36 bosons on Haldane's sphere at 2l = 10 with V₀, V₂ and V₄ repulsion

N = 36 bosons share the 11 orbitals of one Landau level on a sphere, a finite shell with l = 5. That is the value 2l = (1/3) N − 2 of the Read–Rezayi ν = 3 state. With n_m the number of pairs of angular momentum 2l − m (m even), and Haldane's pseudopotentials V_m as coefficients,
H = n₀ + 0.4 n₂ + 0.1 n₄.
Bound the ground-state energy E.

Bounds are rounded outwards (lower ones down, upper ones up), and the certificate's constant down. Gaps come from the printed numbers.

The 6 numbers n_m ≥ 0 sum to 630. Spread evenly over the pair states they give 277.77, the mean energy of all 4.1×10⁹ states. The occupations 11 0 0 0 0 0 0 25 0 0 0 of the L_z orbitals give E ≤ 228.22. An unrestricted condensate (70 ms) gives E ≤ 232.67. Gaps to the best upper bound are given as shares of the 49.55 gained below that mean.

Minimizing ⟨H⟩ over mean n_m, under conditions that every state obeys, bounds E from below. The rank-k density multipole has the square G_k = 36 + 2 Σ R_k(m) n_m ≥ 0, where the 6j symbol in R_k(m) = 11(−1)^m{5 5 10−m; 5 5 k} makes it a polynomial in x = (10 − m)(11 − m)/60 − 1: R₁ = x, R₂ = (60 x² + x − 20)/39.
With G₁ alone, the minimum 165.60 has n₂ = 342 and n₄ = 288, where R₁ ≈ 0.200, −0.300 and G₁ = 0. Dually, with rounded multipliers, every V_m ≥ 0.2800 + 0.6000 R₁, and Σ R_k n_m ≥ −18, so E ≥ 630·0.2800 − 18·0.6000 ≥ 165.60.
With G₁ and G₂ alone, the minimum 216.41 has n₀ ≈ 180.71, n₄ ≈ 357.11 and n₆ ≈ 92.18, where R₂ ≈ 0.577, −0.382, 0.154 and G₁ = G₂ = 0. Dually, again with rounded multipliers, every V_m ≥ 0.3671 + 0.6029 R₁ + 0.2259 R₂, so E ≥ 630·0.3671 − 18·0.8288 ≥ 216.35.
With G₁, …, G₅ alone, the minimum 217.44 has n₀ ≈ 160.66, n₂ ≈ 78.63, n₄ ≈ 253.25 and n₆ ≈ 137.45, where R₅ ≈ 0.058, 0.423, −0.378, 0.256 and G₁ = G₂ = G₅ = 0.
Each row gives the bound, and the multipole that its minimum violates most, both from unrounded n_m.
conditions | E ≥ | gap | worst multipole | time
G_k, k ≤ 1 | 165.60 | 126% | G₂ = −489 | <1 ms
G_k, k ≤ 2 | 216.41 | 24% | G₅ = −166 | <1 ms
G_k, k ≤ 3 | 216.41 | 24% | G₅ = −166 | <1 ms
G_k, k ≤ 4 | 216.41 | 24% | G₅ = −166 | <1 ms
G_k, k ≤ 5 | 217.44 | 22% | all ≥ 0 | <1 ms

A rounded certificate for the full linear program subtracts
0.304 G₁ + 0.107 G₂ + 0.006 G₅
from H, leaving the constant −15.01200 and pair energies ≥ 0.36869. So E ≥ 630·0.36869 − 15.01200 ≥ 217.26. The best trial state's excess of 10.96 over that sits, by unrounded values, in G₁ (68%), G₂ (27%) and G₅ (3%), with the other 2% in smaller terms. The unrounded certificate, which isn't printed, proves the stronger 217.44.

In all, 217.44 ≤ E ≤ 228.22, with the lower bound from the unrounded certificate.

The mean n_m at each optimum, and the structure factor from all the unrounded n_m (uncertified):
m | x | spread evenly | linear program | best trial
0 | 0.83 | 200.45 | 160.66 | 167.31
2 | 0.20 | 162.27 | 78.63 | 100.18
4 | −0.30 | 124.09 | 253.25 | 208.32
6 | −0.67 | 85.91 | 137.45 | 154.20
8 | −0.90 | 47.73 | 0 | 0
10 | −1.00 | 9.55 | 0 | 0
G_k/36 for k = 1, …, 10, linear program: 0, 0, 10.05, 1.72, 0, 2.50, 3.79, 7.28, 6.33, 2.42.
Best trial: 0.68, 0.78, 9.10, 1.15, 1.71, 3.30, 2.69, 6.62, 6.45, 2.52.

Adding ⟨H⟩ ≤ 228.22 and extremizing each quantity proves that every ground state has 104.62 ≤ ⟨n₀⟩ ≤ 190.99, 35.01 ≤ ⟨n₂⟩ ≤ 292.21, ⟨G₃⟩ ≤ 415.79 and G₁ ≤ 35.5. As L(L + 1) = 30 G₁, its angular momentum is L ≤ 32, out of a possible 180.